Ising triangular-lattice fragment of six spins with a mode that stretches one bond and shortens another

With Pauli matrices X, Y, Z, and no cut-off on the quanta, whose energy is the unit,
H = h + a†a + gV(a + a†), g = 0.6,
h = X₁ + X₂ + X₃ + X₄ + X₅ + X₆ − 0.5(Z₁Z₂ + Z₂Z₃ + Z₃Z₄ + Z₄Z₅ + Z₄Z₆ + Z₅Z₆),
V = −Z₁Z₂ + Z₅Z₆.
Enclose the lowest energy E.

Bounds are rounded outwards (lower ones down, upper ones up). Gaps come from the printed numbers.

h has the lowest level −6.427. With |A|² = A†A, dropping |a + gV|² leaves h − 0.36V² ≥ −7.161, where
V² = 2 − 2Z₁Z₂Z₅Z₆.
The bound ignores the commutators
C = [h, V] = 2i(Y₁Z₂ + Z₁Y₂ − Y₅Z₆ − Z₅Y₆),
D = [V, C] = −4(X₁ + X₂ + X₅ + X₆),
C†C = 16 + 8(X₁X₂ + X₅X₆) − 8(Y₁Z₂Y₅Z₆ + Y₁Z₂Z₅Y₆ + Z₁Y₂Y₅Z₆ + Z₁Y₂Z₅Y₆).

Eigenstates have ⟨[H, Va]⟩ = ⟨(C − V)a − gV²⟩ = 0. Adding cg times this and its adjoint turns the square into |a + g(1 − c)V − gcC|², and leaves h − g²[(1 + c²)V² − c(1 − c)D + c²C†C]. Its lowest level, a lower bound on E for any c, is at least −6.930 at c = 0.05, −6.779 at 0.1, −6.707 at 0.15, −6.721 at 0.2 and −6.830 at 0.25 (near the best of eleven values tried, 20 ms in all). For c = 0.15 the operator is
h − 0.3681V² + 0.0459D − 0.0081C†C = −0.8658 + 0.8164(X₁ + X₂ + X₅ + X₆) + X₃ + X₄ − 0.0648(X₁X₂ + X₅X₆) − 0.5(Z₁Z₂ + Z₂Z₃ + Z₃Z₄ + Z₄Z₅ + Z₄Z₆ + Z₅Z₆) + 0.0648(Y₁Z₂Y₅Z₆ + Y₁Z₂Z₅Y₆ + Z₁Y₂Y₅Z₆ + Z₁Y₂Z₅Y₆) + 0.7362Z₁Z₂Z₅Z₆.

The adiabatic bound works with the coordinate q = (a + a†)/2 instead. The zero-point energy of an oscillator of frequency κ gives a†a ≥ (1 − κ²)q² − (1 − κ)/2, and what is left can be minimized at each q. The lowest level of h + 1.2qV is concave in q, so it lies above its chords, and its slope is at most 2.4 in size. At q = −1.4, −1.2, …, 1.4 it is at least −7.715, −7.416, −7.146, −6.913, −6.721, −6.573, −6.475, −6.427, −6.433, −6.49, −6.599, −6.756, −6.957, −7.198, −7.474. With κ = 0.55 the worst piece is −6.145 + 0.96q + 0.6975q² − 0.225, at q ≈ −0.688, so E ≥ −6.701. A finer and wider grid gives −6.695 at κ = 0.55, and a coherent state at q = −0.15 gives E ≤ −6.434.

Ritz gives −6.560 with 1 quantum, −6.5852 with 2 and −6.59258 with 4. From below, E ≥ x if every 64×64 pivot Fₙ = h + n − x − (n + 1)g²VFₙ₊₁⁻¹V is positive, where a completed square shows Fₙ ≥ n/2 for large n. With that and Ritz at 19 quanta, E is in [−6.5928408, −6.5928407] (70 ms). Relative to the shift from h's level (≈ 0.166) the gaps are 342% (square), 69% (commutator) and 62% (adiabatic).

uncertified means | h | V² | D | C†C
lowest level at c = 0 | −6.35 | 2.24 | 14.99 | 26.02
at c = 0.15 | −6.38 | 2.15 | 14.87 | 27.00
Ritz state, with ⟨a†a⟩ ≈ 0.090 | −6.26 | 2.04 | 14.30 | 30.67

As g varies, with the lower bounds on the left:
g | square | commutator (c) | adiabatic (κ) | E | coherent state
0.15 | −6.469 | −6.443 (0.15) | −6.452 (0.97) | [−6.436, −6.435] | −6.427
0.3 | −6.597 | −6.490 (0.15) | −6.499 (0.88) | [−6.462, −6.461] | −6.427
0.45 | −6.822 | −6.574 (0.15) | −6.574 (0.75) | [−6.511, −6.510] | −6.429
0.6 | −7.161 | −6.707 (0.15) | −6.695 (0.55) | [−6.593, −6.592] | −6.434
0.9 | −8.275 | −7.270 (0.15) | −7.458 (0.1) | [−7.110, −7.109] | −6.984
1.2 | −10.134 | −9.202 (0.1) | −9.514 (0.05) | [−9.054, −9.053] | −9.024